14 free fermions in a polyomino of 13 squares

· · A B · ·
· C D E · ·
· F G H I J
K L M · · ·

A to M are unit squares. Spinless fermions fill the lowest 14 levels λₙ of the continuum −∇² in their union, which has hard walls. Bound each level and the total energy. What would spin change?

Bounds are rounded outwards (lower ones down, upper ones up). Gaps and percentages come from the printed bounds.

With area 13, the Li–Yau bound on the sum is 2π×14²/13 ≥ 94.73. Cutting the region into rectangles, and freeing each side that isn't entirely wall, lowers every level. A rectangle's levels are π² times the sum of (half-waves/length)² along x and y:

piece | size | hard on | levels/π²
AB | 2×1 | left, right, top | (1/2)² + (1/2)² = 1/2; 1 + (1/2)² = 5/4; too high: (1/2)² + (3/2)² = 5/2
CDEFGH | 3×2 | left | (1/6)² + 0 = 1/36; (1/2)² + 0 = 1/4; (1/6)² + (1/2)² = 5/18; (1/2)² + (1/2)² = 1/2; (5/6)² + 0 = 25/36; (5/6)² + (1/2)² = 17/18; (1/6)² + 1 = 37/36; (1/2)² + 1 = 5/4; too high: (7/6)² + 0 = 49/36
IJ | 2×1 | right, bottom, top | (1/4)² + 1 = 17/16; too high: (3/4)² + 1 = 25/16
K | 1×1 | left, bottom, top | (1/2)² + 1 = 5/4; too high: (3/2)² + 1 = 13/4
LM | 2×1 | right, bottom | (1/4)² + (1/2)² = 5/16; (3/4)² + (1/2)² = 13/16; too high: (5/4)² + (1/2)² = 29/16

Hard partitions raise every level:

piece | size | levels/π²
ABDEGH | 2×3 | (1/2)² + (1/3)² = 13/36; (1/2)² + (2/3)² = 25/36; 1 + (1/3)² = 10/9; (1/2)² + 1 = 5/4; 1 + (2/3)² = 13/9; 1 + 1 = 2; (1/2)² + (4/3)² = 73/36; too high: (3/2)² + (1/3)² = 85/36
CF | 1×2 | 1 + (1/2)² = 5/4; 1 + 1 = 2; too high: 1 + (3/2)² = 13/4
IJ | 2×1 | (1/2)² + 1 = 5/4; 1 + 1 = 2; too high: (3/2)² + 1 = 13/4
KLM | 3×1 | (1/3)² + 1 = 10/9; (2/3)² + 1 = 13/9; 1 + 1 = 2; too high: (4/3)² + 1 = 25/9

Crouzeix–Raviart levels μₙ on triangles of diameter at most h give 1/λₙ ≤ 1/μₙ + (0.1893h)² (Liu). This proves λ₁₆ ≥ 20.7, which lets the Lehmann–Goerisch method turn 15 piecewise polynomial Ritz functions into lower bounds. Level by level, there are four lower bounds and two upper ones:

n | ≥ cut | ≥ enclosing 6×4 box | ≥ Liu | ≥ Lehmann | ≤ Ritz | ≤ partitioned
1 | 0.27 | 0.89 | 2.25 | 2.27569 | 2.27570 | 3.57
2 | 2.46 | 1.71 | 4.24 | 4.27731 | 4.27733 | 6.86
3 | 2.74 | 2.74 | 6.46 | 6.54534 | 6.54537 | 10.97
4 | 3.08 | 3.08 | 6.70 | 6.75621 | 6.75623 | 10.97
5 | 4.93 | 3.56 | 9.61 | 9.74919 | 9.74926 | 12.34
6 | 4.93 | 4.93 | 10.35 | 10.46583 | 10.46588 | 12.34
7 | 6.85 | 5.00 | 10.99 | 11.12100 | 11.12106 | 12.34
8 | 8.01 | 5.82 | 12.29 | 12.45069 | 12.45076 | 14.26
9 | 9.32 | 6.64 | 12.59 | 12.76349 | 12.76357 | 14.26
10 | 10.14 | 6.85 | 13.64 | 13.81867 | 13.81875 | 19.74
11 | 10.48 | 7.47 | 15.78 | 16.04101 | 16.04123 | 19.74
12 | 12.33 | 8.01 | 16.19 | 16.45055 | 16.45076 | 19.74
13 | 12.33 | 9.32 | 18.22 | 18.56130 | 18.56255 | 19.74
14 | 12.33 | 9.93 | 18.92 | 19.26293 | 19.26504 | 20.02

Below, bracketing sums the cut and partitioned columns, and the finer Liu row and the last row sum theirs. The other rows are separate runs. Rows with a polynomial degree use Lehmann–Goerisch and Ritz, on meshes that are plain or graded towards the re-entrant corners. Liu's totals are compared with the last upper bound.

method | size | total ≥ | total ≤ | gap/upper | time
bracketing | 5 and 4 pieces | 100 | 197 | 49% | –
Liu, h = 0.50 | 292 edges | 132.6 | – | 17% | 60 ms
Liu, h = 0.13 | 4912 edges | 158.2 | – | 1.5% | 0.8 s
degree 2 | 85 functions | no bound, as Ritz value 15 is 23.44 | 171.2 | – | 8 ms
degree 3 | 205 functions | 155.3 | 161.5 | 3.8% | 30 ms
degree 3, graded | 613 functions | 158.6 | 160.9 | 1.4% | 70 ms
degree 5, graded | 2921 functions | 160.5392 | 160.5435 | 0.0027% | 0.3 s

With spin ½, the 14 particles can share orbitals.

up, down | lower | upper | share of the polarized energy
13, 1 | 143.55 | 143.56 | 89%
12, 2 | 129.26 | 129.27 | 81%
11, 3 | 119.36 | 119.37 | 74%
10, 4 | 110.07 | 110.08 | 69%
9, 5 | 106.00 | 106.01 | 66%
8, 6 | 103.71 | 103.72 | 65%
7, 7 | 102.38 | 102.39 | 64%